Completing the square for a quadratic-plus-cubic potential on the line

(a) A particle on the line has H = −d²/dx² + V with V = 4|x|³ + 9x² (ħ²/2m = 1). E₀ is its lowest energy. Bound E₀ from below by factorizing H, and from above by a trial state.
(b) E₀ is its lowest energy among odd states. The rest is as in (a).

Bounds are rounded outwards (lower ones down, upper ones up). Gaps, and the percentages by which bounds miss, come from the rounded numbers as printed.

(a) The ground state has no node, so work among even states. By symmetry all formulas are written for x > 0.

For real W(x), integrating ‖ψ′ + Wψ‖² by parts gives H = A†A + U, with A = d/dx + W and U = V + W′ − W² (W(0) = 0 leaves no boundary term). As A†A ≥ 0, E₀ ≥ inf U, and a number lies under U if the difference can be written with no negative term.

With W = ax, U = 4x³ + (9 − a²)x² + a, and inf U is largest near a = 3.36. For W = 10x/3,
  W′ = 10/3 and W² = 100x²/9
  U = 4x³ − 19x²/9 + 10/3
  U − 81/25 = 4x³ − 19x²/9 + 7/75 = 4x(x − 1/3)² + (5/9)(x − 2/5)² + 1/225 ≥ 0
so E₀ ≥ 81/25 = 3.24.

Upper bound. The mean energy of any trial state is at least E₀. The state ψ = e^(−a²x²/2) has ⟨xⁿ⁺²⟩/⟨xⁿ⟩ = (n + 1)/(2a²) and ⟨x⟩ = 1/(√π·a), and kinetic energy a²/2. So ⟨H⟩ = a²/2 + 4/(√π·a³) + 9/(2a²), which has a minimum near a = 1.88, and a = 15/8 gives E₀ ≤ 225/128 + 2048/(3375√π) + 32/25 < 3.3802.

So 3.2400 ≤ E₀ ≤ 3.3802, a gap of 4.1% of the zero-point energy. Numerically (uncertified) E₀ ≈ 3.37855. On the same scale the lower bound misses it by 4.1%, and the upper by 0.049%. In the numerical state, ⟨A†A⟩ makes up 5% of E₀ − 81/25 and ⟨U − 81/25⟩ the other 95%.

(b) Writing ψ = xf(|x|) makes f a radial function in 3 dimensions, with ∇²f = f″ + 2f′/x and weight x². Below, x stands for |x|.

For real W(x), integrating ‖f′ + Wf‖² by parts gives H = A†A + U, with A = d/dx + W and U = V + div W − W², where div W = W′ + 2W/x (it is enough to treat f that vanish near x = 0).

With W = ax, U = 4x³ + (9 − a²)x² + 3a, and inf U is largest near a = 3.59. For W = 18x/5,
  div W = 54/5 and W² = 324x²/25
  U = 4x³ − 99x²/25 + 54/5
  U − 51/5 = 4x³ − 99x²/25 + 3/5 = (x − 2/3)²(4x + 27/20) + 7x²/300 + x/45 ≥ 0
so E₀ ≥ 51/5 = 10.2.

With W = kx + b + a/x, U = 4x³ + (9 − k²)x² − 2bkx − 2ak − b² + 3k + (2b − 2ab)/x + (a − a²)/x², and inf U is largest near a = 0.0322, b = −0.176 and k = 3.82. For W = 77x/20 − 1/5 + 1/(25x),
  div W = 231/20 − 2/(5x) + 1/(25x²) and W² = 5929x²/400 − 77x/50 + 87/250 − 2/(125x) + 1/(625x²)
  U = 4x³ − 2329x²/400 + 77x/50 + 5601/500 − 48/(125x) + 24/(625x²)
  x²(U − 165/16) = 4x⁵ − 2329x⁴/400 + 77x³/50 + 1779x²/2000 − 48x/125 + 24/625 = (x − 1/5)²[4x(x − 3/4)² + (711/400)(x − 853/1185)² + 10883/790000] + 57x/25000 + 63/62500 ≥ 0
so E₀ ≥ 165/16 = 10.3125.

Upper bound. The state f = e^(−a²x²/2) has ⟨xⁿ⁺²⟩/⟨xⁿ⟩ = (n + 3)/(2a²) and ⟨x⟩ = 2/(√π·a), and kinetic energy 3a²/2. So ⟨H⟩ = 3a²/2 + 16/(√π·a³) + 27/(2a²), which has a minimum near a = 1.92, and a = 23/12 gives E₀ ≤ 529/96 + 27648/(12167√π) + 1944/529 < 10.4674.

So 10.3125 ≤ E₀ ≤ 10.4674, a gap of 1.5% of the height above the bottom of the well. Numerically (uncertified) E₀ ≈ 10.46309. On the same scale the lower bounds 10.2000 and 10.3125 miss it by 2.5% and 1.4%, and the upper by 0.041%. In the numerical state, and for the last W, ⟨A†A⟩ makes up 3% of E₀ − 165/16 and ⟨U − 165/16⟩ the other 97%.